How a Zeeman field on N5 polarizes the rest of isocyanuric acid

Isocyanuric acid, C₃H₃N₃O₃, is the planar ring NH–C(O)–NH–C(O)–NH–C(O), numbered 1 to 6 in that order, with O7 on C2, O8 on C4 and O9 on C6. The ring atoms lie on a circle in the yz plane, with z pointing from its centre to N1 and numbers increasing from +z towards +y, and outside bonds are radial. Its bonds, and their symmetric copies, are N1–C2 = 1.39, C2–O7 = 1.21 and N–H = 1.01 Å. Ĥ is the Coulomb Hamiltonian of 12 π electrons (54 more are frozen) in 9 orbitals: π₁² π₂² π₃² π₄² π₅² π₆² of Hartree–Fock (RHF) in cc-pVDZ, and the 3 virtual π combinations closest to the STO-3G space. Its rounded integrals define a finite-basis problem, not the continuum one. Energies are in Eh, with totals counted from E(RHF) = −503.417 Eh. The Fock levels are π₁ −0.710, π₂ −0.612, π₃ −0.612, π₄ −0.463, π₅ −0.463, π₆ −0.445, π₇ 0.215, π₈ 0.215 and π₉ 0.343. Percentages are uncertified weights of vectors in excitations i → a of the RHF determinant (only the largest are listed).

ψ is the lowest of 1292 ¹A₁ states (in C₂v), with energy E₀. Let O_b be the π spin S_z on atom b, in Löwdin-orthogonalized projections of the valence STO-3G functions. Adding −εO_a to Ĥ, where a is N5, changes ⟨O_b⟩ by εR_b to first order. Bound R_b, first when b is O8. Bounds are rounded outwards. Widths are taken from the printed bounds; other table entries, intermediate steps and diagnostics use unrounded values.

As an exception, the self-response's ratio to the uncoupled one comes from the printed numbers. Its range is rounded outwards.

R_b = 2⟨f|K⁻¹|g⟩, where K = Ĥ − E₀, and f and g are O_aψ and O_bψ, both triplets. An untimed diagonalization, then verified, supplies ψ and the gap in K ⪰ Δ for each symmetry in which f has a part:
symmetry | states | lowest state | Δ | f consists of | ‖f‖ | ‖g‖ | ⟨f, g⟩
³A₁ | 1692 | 50% π₆ → π₈ | 0.282 | 21% π₄ → π₇ and 20% π₁ → π₉ | 0.177 | 0.3527 | −0.0093
³B₂ | 1710 | 50% π₆ → π₇ | 0.282 | 41% π₄ → π₉ and 19% π₂ → π₉ | 0.1803 | 0 | 0

For any x and y, with residuals r = f − Kx and s = g − Ky, J = ⟨f, y⟩ + ⟨x, s⟩ is off by ⟨r|K⁻¹|s⟩. As ‖2K⁻¹ − 1/Δ‖ ≤ 1/Δ, R_b lies in 2J + (⟨r, s⟩ ± ‖r‖‖s‖)/Δ, summed over symmetries (Barnsley–Robinson). With x = y = 0 this is (−0.009343 ± 0.1770×0.3527)/0.282 ≈ [−0.26, 0.19]. Taking x = f/ω, with f's mean excitation energy ω = 0.478 and 0.473, and y likewise, gives −0.0839 + (0.0003714 ± 0.04714×0.06937)/0.282 ≈ [−0.095, −0.071]. Later rows make J stationary in larger spaces: the span of O_cψ over all atoms c, or excitations of the determinant. Widths are relative to the uncertified R_b = −0.0839.
x and y | dimension | ms | 2J | centre shift | ± | R_b | relative width | R_a
x = y = 0 | 0 | 47 | 0 | −0.033 | 0.221 | [−0.26, 0.19] | 536% | [0.00, 0.46]
x ∝ f, y ∝ g | 2 | 66 | −0.0839 | 0.0013 | 0.0116 | [−0.095, −0.071] | 29% | [0.268, 0.294]
span of all O_cψ | 8 | 60 | −0.0823 | −0.0017 | 0.0058 | [−0.090, −0.078] | 14% | [0.273, 0.293]
singles | 18 | 99 | −0.067 | −0.031 | 0.119 | [−0.22, 0.03] | 298% | [0.23, 0.44]
up to doubles | 216 | 110 | −0.069 | −0.031 | 0.114 | [−0.22, 0.02] | 286% | [0.24, 0.43]
up to triples | 1026 | 170 | −0.0835 | −0.0016 | 0.0052 | [−0.091, −0.079] | 14% | [0.2808, 0.2903]
up to quadruples | 2331 | 390 | −0.08364 | −0.00109 | 0.00352 | [−0.0883, −0.0812] | 8.5% | [0.2814, 0.2871]
up to quintuples | 3213 | 680 | −0.083892 | −0.0000014 | 0.000005 | [−0.083899, −0.083888] | 0.013% | [0.282074, 0.282086]

Pooling the symmetries, with one gap and total norms, would make the doubles' interval 1.4 times as wide. The 8 vectors made from the correlated ψ give an interval 20 times narrower than the 216 excitations of the determinant.

For all atoms, beside the uncertified sum over uncoupled RHF orbitals:
b | bonds from N5 | ⟨f, g⟩ | uncoupled | x ∝ f, y ∝ g | span of all O_cψ | up to quintuples | first of all the trial spaces to fix the sign
N5 | 0 | 0.0638 | 0.145 | [0.268, 0.294] | [0.273, 0.293] | [0.282074, 0.282086] | x ∝ f, y ∝ g
C4, C6 | 1 | −0.0209 | −0.039 | [−0.080, −0.033] | [−0.059, −0.041] | [−0.049686, −0.049672] | x ∝ f, y ∝ g
N1, N3 | 2 | −0.0012 | −0.005 | [−0.017, 0.010] | [−0.012, 0.008] | [−0.002659, −0.002647] | up to quadruples (for N1)
O8, O9 | 2 | −0.0093 | −0.026 | [−0.098, −0.068] | [−0.092, −0.076] | [−0.083901, −0.083885] | x ∝ f, y ∝ g
C2 | 3 | −4×10⁻⁵ | −0.001 | [−0.024, 0.022] | [−0.008, 0.010] | [0.001243, 0.001258] | up to quintuples
O7 | 4 | −0.0009 | −0.003 | [−0.026, 0.004] | [−0.019, −0.003] | [−0.010888, −0.010872] | span of all O_cψ

Alternation of the sign with the number of bonds provably fails at N1, O8, C2 and O7. The uncoupled estimate has the wrong sign at C2. By the best bounds on R_a, the self-response is 1.94 to 1.95 times the uncoupled one.